The Hartree–Fock weight in nitric acid, from energy moments

Nitric acid, HNO₃, has the SMILES O[N+](=O)[O-], whose order numbers its heavy atoms. It is held planar, with these (y, z) in Å: O1 (−0.85, −0.58), N2 (0.15, 0.42), O3 (1.30, 0.02), O4 (−0.28, 1.54), H on O1 (−0.32, −1.40). Ĥ is the Coulomb Hamiltonian of 8 electrons (24 more are frozen) in 7 orbitals: 2a″² 12a′² 13a′² 3a″² of Hartree–Fock (RHF) in cc-pVDZ, and the span of their 3 most occupied MP2 natural virtuals. Its rounded integrals define a finite-basis problem, not the continuum one. Energies are in mEh, with totals counted from E(RHF) = −279.466 Eh. The Fock levels are 2a″ −581 (81% on O1), 12a′ −542 (56% on O4), 13a′ −526 (63% on O3), 3a″ −492 (52% on O3), 4a″ 211 (46% on N2), 14a′ 649 and 15a′ 995. Percentages are uncertified weights of orbitals on atoms and, below, of vectors in excitations i → a of the RHF determinant (only the largest are listed).

ψ is the lowest of 254 ¹A′ states (in Cs), with energy E₀. Bound w = |⟨Φ|ψ⟩|², for the RHF determinant Φ, from its Lanczos coefficients a_k (diagonal) and b_k, which encode its energy moments, and a sharp floor under the second level. Bounds are rounded outwards. Widths are taken from the printed bounds; other table entries, intermediate steps and diagnostics use unrounded values.

As exceptions, (V/D)², the share of the variance and the share of the slack come from the printed numbers.

The second ¹A′ level (62% 3a″ → 4a″), rounded down, is β = 389. A verified Cholesky factorization of Ĥ − β plus a rank-one term proves that only ψ lies below it (this step needs the whole matrix, and is not timed below). So w is Φ's whole weight below 389. These are the heaviest excitations in ψ, each with the norm V and mean energy D of its part of ĤΦ, and the first-order weight (V/D)² (all uncertified):
excitation | coupling V | energy D | (V/D)² | weight in ψ
3a″² → 4a″² | 157 | 834 | 0.035 | 0.022
13a′ 3a″ → 4a″ 14a′ | 171 | 1498 | 0.013 | 0.0081
12a′ 3a″ → 4a″ 15a′ | 150 | 1789 | 0.0070 | 0.0041
2a″ 12a′ → 4a″ 14a′ | 88 | 1435 | 0.0038 | 0.0028
12a′ 13a′ → 14a′ 15a′ | 107 | 2175 | 0.0024 | 0.0022

Their V² make up 77% of the variance, b₁² = 353.34². With a₁ = 0, Cantelli's inequality gives w ≥ 389²/(389² + 353.34²) ≈ 0.547. Next, a₂ = 1850.59, so the Ritz values are 925.295 ∓ √(925.295² + 353.34²) = −65.17 and 1915.76. As E₀ is below the first, averaging (Ĥ − 1915.76)² in Φ gives w ≤ (353.34² + 1915.76²)/1980.93² ≈ 0.968 (Gauss). For the other side, the pivots of the Lanczos matrix minus β start from d₁ = −389, with d₂ = 1850.59 − 389 + 353.34²/389 = 1782.5. Closing the chain with a* = β + b₂²/d₂ = 389 + 667.11²/1782.5 = 638.7 makes β an eigenvalue, with the levels −93.4, 389 and 2193.7 (Gauss–Radau) and the lowest eigenvector (1, −0.2644, 0.2410). No spectrum with these moments has less weight below β (Chebyshev–Markov–Stieltjes), so w ≥ 1/(1 + 0.2644² + 0.2410²) ≈ 0.886.

Repeating this for 8 steps (0.6 ms to find a_k and b_k), the lowest levels also enclose E₀ (Lehmann, Ritz). The last column uses the uncertified w = 0.95275:
k | a_k | b_k | d_k | a* | E₀ ≥ | E₀ ≤ | w ≥ | w ≤ | width/(1 − w)
1 | 0 | 353 | −389 | 68 | −321.0 | 0 | 0.547 | 1 | 9.6
2 | 1851 | 667 | 1783 | 639 | −93.5 | −65.1 | 0.886 | 0.968 | 1.7
3 | 2601 | 1209 | 1963 | 1134 | −76.9 | −71.1 | 0.937 | 0.959 | 0.47
4 | 2683 | 1217 | 1549 | 1345 | −74.3 | −72.7 | 0.9476 | 0.9549 | 0.15
5 | 3270 | 1274 | 1924 | 1233 | −73.56 | −73.18 | 0.9512 | 0.9534 | 0.047
6 | 3233 | 1273 | 2000 | 1200 | −73.367 | −73.280 | 0.95239 | 0.95297 | 0.012
7 | 2931 | 1142 | 1731 | 1142 | −73.324 | −73.304 | 0.95268 | 0.95284 | 0.0034
8 | 2686 | 1702 | 1544 | 2265 | −73.3179 | −73.3104 | 0.952736 | 0.952801 | 0.0014

At k = 3, 72% of the slack is in the lower bound, whose spectrum puts 0.030 at 389. The true second level has 0.00033, and the heaviest excited levels have 0.0083 at 767 (62% 3a″² → 4a″²), 0.0033 at 1312 (23% 13a′ 3a″ → 4a″ 14a′) and 0.0067 at 1697 (13% 2a″ 12a′ → 4a″ 15a′), uncertified. Lowering β to 158 or 19 would leave w ≥ 0.892 or 0.676. Knowing E₀ = −73.32 would give Eckart's w ≥ 389/462.32 ≈ 0.841, and Gordon's w ≤ 1/(1 + (73.32/353.34)²) ≈ 0.959, and then [0.942, 0.955] at k = 2, [0.9503, 0.9532] at k = 3 and [0.95212, 0.95286] at k = 4.

Varying N2–O4 (moving its two sides rigidly), with new orbitals each time:
N2–O4 | b₁ | a₂ | b₂ | β | w ≥ (Cantelli) | w at k = 2 | w later | heaviest excitation
1.00 Å | 338 | 1944 | 685 | 474 | 0.662 | [0.916, 0.973] | [0.9595, 0.9636] at k = 4 | 1.1% 3a″² → 4a″²
1.20 Å | 353 | 1851 | 667 | 389 | 0.547 | [0.886, 0.968] | [0.9512, 0.9534] at k = 5 | 2.2% 3a″² → 4a″²
1.40 Å | 346 | 1832 | 716 | 317 | 0.456 | [0.850, 0.968] | [0.9470, 0.9492] at k = 6 | 1.9% 3a″² → 4a″²
1.60 Å | 299 | 1747 | 744 | 258 | 0.426 | [0.824, 0.974] | [0.9369, 0.9418] at k = 6 | 1.7% 12a′ 3a″ → 4a″ 14a′
1.90 Å | 277 | 1777 | 557 | 415 | 0.691 | [0.935, 0.978] | [0.9672, 0.9711] at k = 4 | 0.76% 2a″ 13a′ → 4a″ 14a′

So w is lower at 1.60 Å than at any other value shown.